A few dressed operators in place of all of T1 and T2: 6 electrons in 8 orbitals of TiHN with its Ti–H bond stretched to 2.70 Å

TiHN, bent to 120°, with its Ti–H bond stretched from 1.73 to 2.70 Å. It lies in the xy plane. Bond lengths in Å: Ti–N 1.60. We keep 6 electrons in 8 localized RHF/def2-SVP orbitals, and freeze the other 24. Filled in the mean field: 1 = σ(Ti–H), 2 = πz(Ti–N), 3 = π(Ti–N). Empty: 4 = sd(Ti) − sp(N), 5 = dxz(Ti), 6 = d(Ti), 7 = πz*(Ti–N), 8 = σ*(H–Ti–N).

H = Σ h_pq E_pq + ½ Σ (pq|rs)(E_pq E_rs − δ_qr E_ps), where E_pq = a_p†a_q + b_p†b_q, and a and b annihilate up and down electrons. Our bounds are for this finite model, defined by these rounded integrals, with h_pq = h_qp, (pq|rs) = (qp|rs) = (rs|pq) and all others zero. Repulsion integrals under 10 were replaced by their mean field. All energies are in millihartree.
h11 = −1436, h22 = −2182, h33 = −2185, h44 = −1567, h55 = −1848, h66 = −1832, h77 = −1861, h88 = −1655, h13 = −6, h14 = 61, h16 = 45, h18 = 54, h27 = 129, h34 = −65, h38 = −103, h46 = 48, h48 = −249, h57 = 3, h68 = −11
(11|11) = 419, (11|22) = 177, (11|33) = 179, (11|44) = 226, (11|55) = 234, (11|66) = 232, (11|77) = 211, (11|88) = 265, (22|22) = 507, (22|33) = 466, (22|44) = 325, (22|55) = 371, (22|66) = 368, (22|77) = 458, (22|88) = 356, (33|33) = 506, (33|44) = 337, (33|55) = 371, (33|66) = 366, (33|77) = 431, (33|88) = 372, (44|44) = 326, (44|55) = 390, (44|66) = 386, (44|77) = 378, (44|88) = 334, (55|55) = 635, (55|66) = 599, (55|77) = 514, (55|88) = 425, (66|66) = 615, (66|77) = 507, (66|88) = 419, (77|77) = 544, (77|88) = 417, (88|88) = 387
(14|14) = 26, (18|18) = 47, (23|23) = 20, (27|27) = 137, (34|34) = 59, (37|37) = 11, (38|38) = 79, (45|45) = 12, (46|46) = 15, (47|47) = 12, (48|48) = 54, (56|56) = 13, (57|57) = 18, (58|58) = 13, (67|67) = 19, (68|68) = 15, (78|78) = 14
(11|14) = −61, (11|18) = 68, (11|27) = 30, (11|34) = −23, (11|38) = −22, (11|48) = −29, (22|16) = −10, (22|18) = −30, (22|27) = −72, (22|34) = 35, (22|38) = 46, (22|46) = −13, (22|48) = 85, (33|16) = −13, (33|18) = −31, (33|27) = −58, (33|34) = 42, (33|38) = 54, (33|46) = −17, (33|48) = 97, (33|68) = 11, (44|16) = −11, (44|18) = −19, (44|27) = 34, (44|34) = −26, (44|38) = −25, (44|46) = −22, (44|48) = 63, (44|68) = 10, (55|13) = 13, (55|14) = 14, (55|16) = −22, (55|18) = −49, (55|27) = 127, (55|34) = −83, (55|38) = −92, (55|46) = −39, (55|48) = 106, (55|68) = 29, (66|13) = 13, (66|14) = 14, (66|16) = −22, (66|18) = −49, (66|27) = 124, (66|34) = −81, (66|38) = −89, (66|46) = −39, (66|48) = 103, (66|68) = 30, (77|14) = 10, (77|16) = −16, (77|18) = −44, (77|27) = 44, (77|34) = −29, (77|38) = −26, (77|46) = −28, (77|48) = 107, (77|68) = 22, (88|14) = −11, (88|16) = −14, (88|18) = −13, (88|27) = 35, (88|34) = −26, (88|38) = −25, (88|46) = −19, (88|48) = 74, (88|68) = 20
(14|18) = −32, (14|48) = 12, (18|27) = −11, (18|48) = −28, (23|78) = −10, (25|57) = 10, (26|67) = 11, (27|34) = −73, (27|38) = −85, (27|46) = −12, (27|68) = 10, (34|38) = 60, (34|46) = 10, (46|48) = −10

Can we bound the energy E of the lowest singlet to within 1.5 with a few well-chosen sums of cubic operators? The variational 2-RDM (two-electron reduced density matrix) lower bound, or bootstrap, is a semidefinite program. Its unknowns are the one- and two-body moments (expectation values), and it minimizes ⟨H⟩ under conditions that the true state meets. The moments that it finds, the minimizer, need not be those of any state. They can be taken real, and averaged over spin rotations and the changes of orbitals' signs that leave H unchanged. We start with the sum rules ⟨N⟩ = 6, ⟨E_pq N⟩ = 6⟨E_pq⟩ and ⟨S²⟩ = 0, and with ⟨O†O⟩ ≥ 0 for every O that removes two electrons (the P condition), adds two (Q) or moves one (G). The three-index conditions T1 and T2 are large, so we impose them only on a few chosen operators, such as eigenvectors of their matrices at the current minimizer. Each can give a separate inequality, or a row of a small matrix, which covers their combinations too. At each step we try further conditions, shortlist them by their results, and from that list keep the cheapest that meets the target, or else the cheapest that gains at least three quarters as much as the best.

For orbital 1, say, α1 = a1†a1, β1 = b1†b1, α1′ = 1 − α1, n1 = E11, m1 = 2 − n1, S1 is its spin, and z1 and d1 project on zero and double occupation. A configuration lists the number of electrons in each orbital. The upper bound comes from a truncated configuration-interaction (CI) trial state, here multireference CISD (up to two electrons moved from 22200000, 20200020 or 21100011), at −7017.88. Its main configurations, with their weights rounded down, are 22200000 90.3%, 20200020 2.0%, 21100011 1.9%, 21110010 1.7%, 22010001 0.69%, 02210001 0.55%. We build several such states with the help of full CI, which is affordable here, and pick one with a small error. Full CI also guides the search, by showing how much is left to gain. Numbers are computed in floating point unless they are called proved. Proved bounds are rounded outwards. Unproved energies and gains can be off by 1 in their last digit, as we round them so that they add up. Working uses the printed numbers, an expectation value given without working uses the unrounded moments, and a 0 may be a small number rounded.

Step 1. P, Q and G give −7024.79, which leaves a gap of 6.91. We show a few of the moments, rounded, in units of 10⁻⁴. We mostly pick ones that differ a lot from the trial state's, or that a test below depends on.
moment | meaning | trial state | minimizer
m1m2 | holes in σ(Ti–H) times holes in πz(Ti–N) | 26 | 689
m1m3 | holes in σ(Ti–H) times holes in π(Ti–N) | 11 | 645
m1n7 | holes in σ(Ti–H) times electrons in πz*(Ti–N) | 26 | 603
m1n8 | holes in σ(Ti–H) times electrons in σ*(H–Ti–N) | 305 | 734
S4·S8 | spin correlation of orbital 4 and σ*(H–Ti–N) | −102 | 1
E72² | a pair from πz(Ti–N) to πz*(Ti–N) | −2793 | −3064
E72E83 | electrons from πz(Ti–N) to πz*(Ti–N) and from π(Ti–N) to σ*(H–Ti–N) | 2710 | 3028
Against the trial state, the minimizer changes the terms of H that move no electrons by +16.3. Among the others, it saves most on moving two electrons from πz(Ti–N) and π(Ti–N) to πz*(Ti–N) and σ*(H–Ti–N) (−5.4), then a pair from πz(Ti–N) to πz*(Ti–N) (−3.7), then a pair from π(Ti–N) to σ*(H–Ti–N) (−3.6).
With K = n4 + n5 + n6 + n7 + n8 electrons excited, ⟨K(K − 1)⟩/⟨K⟩ would be 1 for double excitations alone. It is 1.08 in the trial state and 2.13 in the minimizer, whose excitations come in larger bunches.

Erdahl's T1 condition is ⟨O†O + OO†⟩ ≥ 0 for any sum O of products of three annihilators. The three-body terms cancel. T2 is like T1, but for products of a creator followed by two annihilators.
We count one eigenvector for each spin multiplet, and mark the quartets with a star. T1's lowest eigenvalues are −125, −116, −113, −103*, −96, −91, −84*, −80, −66, −65, −52, −49. T2's lowest eigenvalues are −277, −276, −263, −256, −228, −190, −154, −139, −136, −136, −135, −132.

To find the numbered tests, we scan thousands of simple three-index inequalities at the minimizer, and pick a few that it breaks, favouring short ones with a large estimated gain.

(1) This tests the amplitude for moving two electrons from πz(Ti–N) and π(Ti–N) to πz*(Ti–N) and σ*(H–Ti–N) with the T2 operators u = E21a8 and v = E71a3, writing (u,v) for ⟨u†v + vu†⟩.
(u,u) = ⟨m1 − ½ m1m2 − ½ m1n8 + ½ m2n8 − 2 S1·S2⟩ = 458 − ½(689) − ½(734) + ½(541) − 2(25) = −33, which is already impossible
(v,v) = ⟨2 − m1 − m3 − n7 + ½ m1m3 + ½ m1n7 + ½ m3n7 − 2 S1·S7⟩ = 20000 − 458 − 958 − 1036 + ½(645) + ½(603) + ½(584) − 2(−25) = 18514
(u,v) = ⟨−½ E72E83⟩ = −½(3028) = −1514
For O = 12u + v, (O,O) = 144(−33) + 18514 + 24(−1514) = −22574, which is impossible. The trial state gives 19824. Mixing in 22574/42398 ≈ 53% of the trial state would repair it, so alone it can close at most that much of the gap.

T2′ extends T2 by letting each of its two squares add its own single annihilators, on any of the same orbitals, to O. Three sets in braces give the orbitals for each of O's three factors. Eigenvectors halfway to the trial state are taken at the mean of its moments and the minimizer's. Hastings's perturbative operators are [T, a_p] for empty p and [T†, a_p] for filled p, where T = ½ Σ (pi|qj) E_pi E_qj/(ε_i + ε_j − ε_p − ε_q), over filled i, j and empty p, q, has the double excitations of first-order perturbation theory, and ε is the diagonal of the Fock matrix.
A condition's cost is its number of Lagrange multipliers: one for an equation or inequality, and r(r + 1)/2 for each spin block with r rows, which makes 6304 for P, Q and G. Its gain is the rise in the bound when we add it and solve again.
To search for good orbitals for a type of condition, we estimate the gains of many choices, solve with up to three of the most promising, and list the best. Other candidates may just take the orbitals of a numbered test. In all we solve with 13 conditions, and list 12.
condition | cost | gain
lowest T1 eigenvector | 1 | 0.26
(1) alone | 1 | 0.11
10 lowest T1 eigenvectors as separate inequalities | 10 | 0.35
10 lowest T2 eigenvectors as separate inequalities | 10 | 0.58
20 lowest T2 eigenvectors as separate inequalities | 20 | 0.58
10 lowest T1 eigenvectors as one matrix | 39 | 0.37
10 lowest T1 eigenvectors halfway to the trial state as one matrix | 46 | 0.92
10 lowest T2 eigenvectors halfway to the trial state as one matrix | 46 | 1.28
10 lowest T2 eigenvectors as one matrix | 55 | 0.59
T2′ on the perturbative operators | 253 | 0.13
T2′ on the commutators [H, a_p] | 300 | 0.12
T1 on {1,4}{1,3,6}{1,3,8} | 345 | 0.49
We keep the 10 lowest T2 eigenvectors halfway to the trial state as one matrix, and the gap falls to 5.63.

Step 2.
moment | meaning | trial state | minimizer
m3 | holes in π(Ti–N) | 775 | 941
m1n8 | holes in σ(Ti–H) times electrons in σ*(H–Ti–N) | 305 | 427
m3n8 | holes in π(Ti–N) times electrons in σ*(H–Ti–N) | 602 | 783
S2·S4 | spin correlation of πz(Ti–N) and orbital 4 | −3 | −46
E72E83 | electrons from πz(Ti–N) to πz*(Ti–N) and from π(Ti–N) to σ*(H–Ti–N) | 2710 | 2987
⟨K(K − 1)⟩/⟨K⟩ is 1.28, against 1.08 in the trial state.

T1's lowest eigenvalues are −41, −38, −29, −28, −25, −21, −20*, −19, −17*, −16*, −14, −13. T2's lowest eigenvalues are −62, −59, −58, −54, −53, −49, −48, −44, −42, −39, −39, −38. The lowest eigenvector of T2 begins 0.53 b7†b7b2 + 0.27 a7†a7b2 + 0.26 a7†b7a2 − 0.20 a8†b8a7 + 0.19 a7†b7a7. These terms carry 50% of its weight, and on their own give ⟨O†O + OO†⟩ = 315, so the small terms are what makes it negative.

(2) This tests a diagonal element of T1 on σ(Ti–H), π(Ti–N) and σ*(H–Ti–N), with u = a1a3a8.
(u,u) = ⟨α1α3α8 + α1′α3′α8′⟩ = ⟨½ n8 + ¼ m1m3 − ¼ m1n8 − ¼ m3n8 + ⅓ S1·S3 + ⅓ S1·S8 + ⅓ S3·S8⟩ = ½(652) + ¼(96) − ¼(427) − ¼(783) + ⅓(−3) + ⅓(−12) + ⅓(−176) ≈ −16.2, which is impossible. The trial state gives 0.1.

We solve with 11 conditions, and list 10.
condition | cost | gain
lowest T1 eigenvector | 1 | 0.03
T1 on {1}{3}{8} | 4 | 0.05
10 lowest T1 eigenvectors as separate inequalities | 10 | 0.20
10 lowest T2 eigenvectors as separate inequalities | 10 | 0.61
10 lowest T1 eigenvectors as one matrix | 34 | 0.25
10 lowest T1 eigenvectors halfway to the trial state as one matrix | 34 | 0.33
10 lowest T2 eigenvectors halfway to the trial state as one matrix | 46 | 0.77
10 lowest T2 eigenvectors as one matrix | 55 | 0.88
10 lowest T2 eigenvectors in one matrix with those kept | 191 | 1.07
T1 on {1,3}{2,3}{4,7,8} | 276 | 0.14
We keep the 10 lowest T2 eigenvectors as one matrix, and the gap falls to 4.75.

Step 3.
moment | meaning | trial state | minimizer
m3 | holes in π(Ti–N) | 775 | 911
n4 | electrons in orbital 4 | 474 | 589
m1n8 | holes in σ(Ti–H) times electrons in σ*(H–Ti–N) | 305 | 398
m3n8 | holes in π(Ti–N) times electrons in σ*(H–Ti–N) | 602 | 750
E72E83 | electrons from πz(Ti–N) to πz*(Ti–N) and from π(Ti–N) to σ*(H–Ti–N) | 2710 | 2911
⟨K(K − 1)⟩/⟨K⟩ is 1.30, against 1.08 in the trial state.

T1's lowest eigenvalues are −35, −29, −24, −21, −20, −19, −16, −16, −14, −13*, −13, −11*. T2's lowest eigenvalues are −56, −51, −50, −45, −45, −43, −39, −37, −36, −34, −33*, −31. The lowest eigenvector of T2 begins 0.57 b7†b7b2 + 0.36 a7†b7a2 + 0.20 a7†a7b2 + 0.19 a2†a7b2 + 0.17 a3†a8b2. These terms carry 56% of its weight, and on their own give ⟨O†O + OO†⟩ = 353.

(3) This tests the amplitude for moving an electron from orbital 4 to σ*(H–Ti–N) with the T1 operators u = a1a3a8 and v = a1a3a4.
(u,u) = ⟨α1α3α8 + α1′α3′α8′⟩ = ⟨½ n8 + ¼ m1m3 − ¼ m1n8 − ¼ m3n8 + ⅓ S1·S3 + ⅓ S1·S8 + ⅓ S3·S8⟩ = ½(629) + ¼(116) − ¼(398) − ¼(750) + ⅓(−10) + ⅓(−7) + ⅓(−161) ≈ −2.8, which is already impossible
(v,v) = ⟨α1α3α4 + α1′α3′α4′⟩ = ⟨½ n4 + ¼ m1m3 − ¼ m1n4 − ¼ m3n4 + ⅓ S1·S3 + ⅓ S1·S4 + ⅓ S3·S4⟩ = ½(589) + ¼(116) − ¼(295) − ¼(709) + ⅓(−10) + ⅓(−2) + ⅓(−170) ≈ 11.8
(u,v) = ⟨a8†a4 − a8†a4α1′ − a8†a4α3′⟩ = ⟨½ E84 − ⅙ E84m1 − ⅙ E84m3 − ⅙ E81E14 − ⅙ E83E34⟩ = ½(273) − ⅙(−309) − ⅙(596) − ⅙(−161) − ⅙(620) ≈ 12.2
For O = 3u − 2v, (O,O) = 9(−2.8) + 4(11.8) − 12(12.2) ≈ −124, which is impossible. The trial state gives 2.1.

condition | cost | gain
lowest T1 eigenvector | 1 | 0.09
(3) with any coefficients | 3 | 0.03
10 lowest T1 eigenvectors as separate inequalities | 10 | 0.24
10 lowest T2 eigenvectors as separate inequalities | 10 | 0.49
20 lowest T1 eigenvectors as separate inequalities | 20 | 0.28
10 lowest T1 eigenvectors as one matrix | 46 | 0.28
10 lowest T2 eigenvectors halfway to the trial state as one matrix | 46 | 0.68
10 lowest T2 eigenvectors as one matrix | 55 | 0.61
T2 on {4,7,8}†{1}{4,6,8} | 216 | 0.04
T2′ on the perturbative operators | 253 | 0.02
10 lowest T2 eigenvectors in one matrix with those kept | 436 | 0.94
We keep the 10 lowest T2 eigenvectors in one matrix with those kept, and the gap falls to 3.81.

Step 4.
moment | meaning | trial state | minimizer
d7 | πz*(Ti–N) doubly occupied | 236 | 242
m3 | holes in π(Ti–N) | 775 | 873
n6 | electrons in d(Ti) | 10 | 53
S2·S7 | spin correlation of πz(Ti–N) and πz*(Ti–N) | −317 | −325
E72E43 | electrons from πz(Ti–N) to πz*(Ti–N) and from π(Ti–N) to orbital 4 | 2565 | 2749
Against the trial state, the minimizer changes the terms of H that move no electrons by +6.6. Among the others, it saves most on moving two electrons from πz(Ti–N) and π(Ti–N) to orbital 4 and πz*(Ti–N) (−2.7), then a pair from π(Ti–N) to σ*(H–Ti–N) (−1.9), then a pair from π(Ti–N) to orbital 4 (−1.7).

T1's lowest eigenvalues are −16, −15, −13, −11, −10, −9.9, −8.2*, −8.1, −6.2*, −5.8, −5.5, −4.1. T2's lowest eigenvalues are −28, −26, −25, −24, −23, −20, −19, −19, −18, −18, −17, −16*. The lowest eigenvector of T2 begins 0.51 b7†b7b2 + 0.29 a7†b7a2 + 0.22 a7†a7b2 − 0.20 a4†b7a3 + 0.20 a2†a7b2. These terms carry 47% of its weight, and on their own give ⟨O†O + OO†⟩ = 339.

(4) This tests a diagonal element of T2 on πz(Ti–N) and πz*(Ti–N), with u = b7†a2a7.
(u,u) = ⟨α2α7β7′ + α2′α7′β7⟩ = ⟨½ n7 − d7 + ⅔ S2·S7⟩ = ½(911) − 242 + ⅔(−325) ≈ −3.2, which is impossible. The trial state gives 0.1.

We solve with 11 conditions, and list 10.
condition | cost | gain
lowest T1 eigenvector | 1 | 0.09
lowest T2 eigenvector | 1 | 0.19
(4) alone | 1 | 0.00
10 lowest T1 eigenvectors as separate inequalities | 10 | 0.13
10 lowest T2 eigenvectors as separate inequalities | 10 | 0.40
10 lowest T1 eigenvectors halfway to the trial state as one matrix | 34 | 0.20
10 lowest T1 eigenvectors as one matrix | 39 | 0.16
10 lowest T2 eigenvectors as one matrix | 55 | 0.49
T1 on {4,8}{1,3,4}{1,3,8} | 181 | 0.16
10 lowest T2 eigenvectors in one matrix with those kept | 781 | 0.78
We keep the 10 lowest T2 eigenvectors in one matrix with those kept, and the gap falls to 3.03.

Step 5.
moment | meaning | trial state | minimizer
n5 | electrons in dxz(Ti) | 1 | 74
n7 | electrons in πz*(Ti–N) | 895 | 880
S3·S5 | spin correlation of π(Ti–N) and dxz(Ti) | 0 | −33
E72 | an electron from πz(Ti–N) to πz*(Ti–N) | 312 | 171
E72n7 | an electron from πz(Ti–N) to πz*(Ti–N), times electrons in πz*(Ti–N) | −215 | −192

T1's lowest eigenvalues are −20, −20, −18, −15, −10, −8.8*, −7.9, −7.6, −6.2, −6.1*, −5.1, −4.0*. T2's lowest eigenvalues are −28, −27, −26, −24, −23, −22, −21, −21, −21, −19*, −19, −18. The lowest eigenvector of T2 begins 0.45 b7†b7b2 + 0.32 a7†b7a2 + 0.21 b8†b7b3 + 0.18 a3†a8b2 − 0.17 b8†b8b2. These terms carry 41% of its weight, and on their own give ⟨O†O + OO†⟩ = 154.

(5) This tests the amplitude for moving an electron from πz(Ti–N) to πz*(Ti–N) with the T2 operators u = b7†a2a7 and v = b2†a2a7.
(u,u) = ⟨α2α7β7′ + α2′α7′β7⟩ = ⟨½ n7 − d7 + ⅔ S2·S7⟩ = ½(880) − 226 + ⅔(−322) ≈ −0.7, which is already impossible
(v,v) = ⟨α2β2′α7 + α2′β2α7′⟩ = ⟨½ m2 − z2 + ⅔ S2·S7⟩ = ½(909) − 228 + ⅔(−322) ≈ 11.8
(u,v) = ⟨b7†b2α2′ − b7†b2α7⟩ = ⟨−½ E72n7 + ½ E72m2⟩ = −½(−192) + ½(−207) = −7.5
For O = 3u + v, (O,O) = 9(−0.7) + 11.8 + 6(−7.5) = −39.5, which is impossible. The trial state gives 0.9.

We solve with 11 conditions, and list 10.
condition | cost | gain
lowest T1 eigenvector | 1 | 0.03
(5) with any coefficients | 3 | 0.00
10 lowest T1 eigenvectors as separate inequalities | 10 | 0.07
10 lowest T2 eigenvectors as separate inequalities | 10 | 0.11
18 lowest T1 eigenvectors as separate inequalities | 18 | 0.07
20 lowest T2 eigenvectors as separate inequalities | 20 | 0.11
10 lowest T1 eigenvectors as one matrix | 39 | 0.12
10 lowest T2 eigenvectors as one matrix | 46 | 0.13
T2 on {1,2,3,6,7,8}†{2}{7} | 99 | 0.03
10 lowest T2 eigenvectors in one matrix with those kept | 1179 | 0.34
We keep the 10 lowest T2 eigenvectors in one matrix with those kept, and the gap falls to 2.69.

Step 6.
moment | meaning | trial state | minimizer
n6 | electrons in d(Ti) | 10 | 43
m1m2 | holes in σ(Ti–H) times holes in πz(Ti–N) | 26 | 116
m2n7 | holes in πz(Ti–N) times electrons in πz*(Ti–N) | 1361 | 1428
E72 | an electron from πz(Ti–N) to πz*(Ti–N) | 312 | 421
E72m2 | an electron from πz(Ti–N) to πz*(Ti–N), times holes in πz(Ti–N) | −215 | −260
⟨K(K − 1)⟩/⟨K⟩ is 1.27, against 1.08 in the trial state.

T1's lowest eigenvalues are −16, −16, −15, −11, −9.5, −8.4*, −7.3, −6.2, −6.0, −5.6*, −4.6, −4.2. T2's lowest eigenvalues are −21, −21, −20, −19, −19, −18, −17, −17, −16, −16, −16*, −15. The lowest eigenvector of T2 begins 0.21 a7†b7a7 + 0.21 a2†b3a3 + 0.20 a2†b7a2 + 0.19 b3†b2b1 − 0.19 a3†b7a3. These terms carry 20% of its weight, and on their own give ⟨O†O + OO†⟩ = 47.

(6) This tests the amplitude for moving an electron from πz(Ti–N) to πz*(Ti–N) with the T1 operators u = a2b2a7 and v = a2a7b7.
(u,u) = ⟨α2β2α7 + α2′β2′α7′⟩ = ⟨½ n7 + z2 − ½ m2n7⟩ = ½(945) + 239 − ½(1428) = −2.5, which is already impossible
(v,v) = ⟨α2α7β7 + α2′α7′β7′⟩ = ⟨½ m2 + d7 − ½ m2n7⟩ = ½(969) + 245 − ½(1428) = 15.5
(u,v) = ⟨b7†b2α2′ − b7†b2α7⟩ = ⟨−½ E72n7 + ½ E72m2⟩ = −½(−240) + ½(−260) = −10
For O = 2u + v, (O,O) = 4(−2.5) + 15.5 + 4(−10) = −34.5, which is impossible. The trial state gives 8.7.

Braces limit O to some orbitals.
We solve with 11 conditions, and list 10.
condition | cost | gain
lowest T1 eigenvector | 1 | 0.05
T1 on {2,7} | 3 | 0.02
10 lowest T1 eigenvectors as separate inequalities | 10 | 0.08
10 lowest T2 eigenvectors as separate inequalities | 10 | 0.07
20 lowest T2 eigenvectors as separate inequalities | 20 | 0.09
10 lowest T1 eigenvectors as one matrix | 39 | 0.12
10 lowest T2 eigenvectors as one matrix | 55 | 0.08
19 lowest T1 eigenvectors as one matrix | 130 | 0.13
T1 on {1,3,4,8} | 220 | 0.12
10 lowest T2 eigenvectors in one matrix with those kept | 1714 | 0.14
We keep the 10 lowest T1 eigenvectors as one matrix, and the gap falls to 2.57.

We stop here, at our limit of six steps.

These six additions cost 2536, and fall short of the target. Leaving out each addition in turn would lose 0.00, 0.00, 0.00, 0.00, 0.39 and 0.12. For comparison, P, Q and G would leave 5.10 with all of T1 at a cost of 15792, or 1.69 with all of T2′ at a cost of 164856.

For the conditions that we kept, the Lagrange multipliers write H as a constant plus terms with nonnegative expectation values (a sum-of-squares certificate, too long to print). Rounding them and the trial state, checking in exact arithmetic and rounding the result outwards proves −7020.46 ≤ E ≤ −7017.88.
Evaluating the certificate in the trial state shows where the remaining gap is, rounded so as to add up: 0.15 in P, 0.12 in Q, 1.34 in G, 0.03 in step 4's addition, 0.88 in step 5's addition and 0.05 in step 6's addition. The other conditions have under 0.01 each. Full CI gives −7018.35, so 0.47 of the gap is the trial state's own error.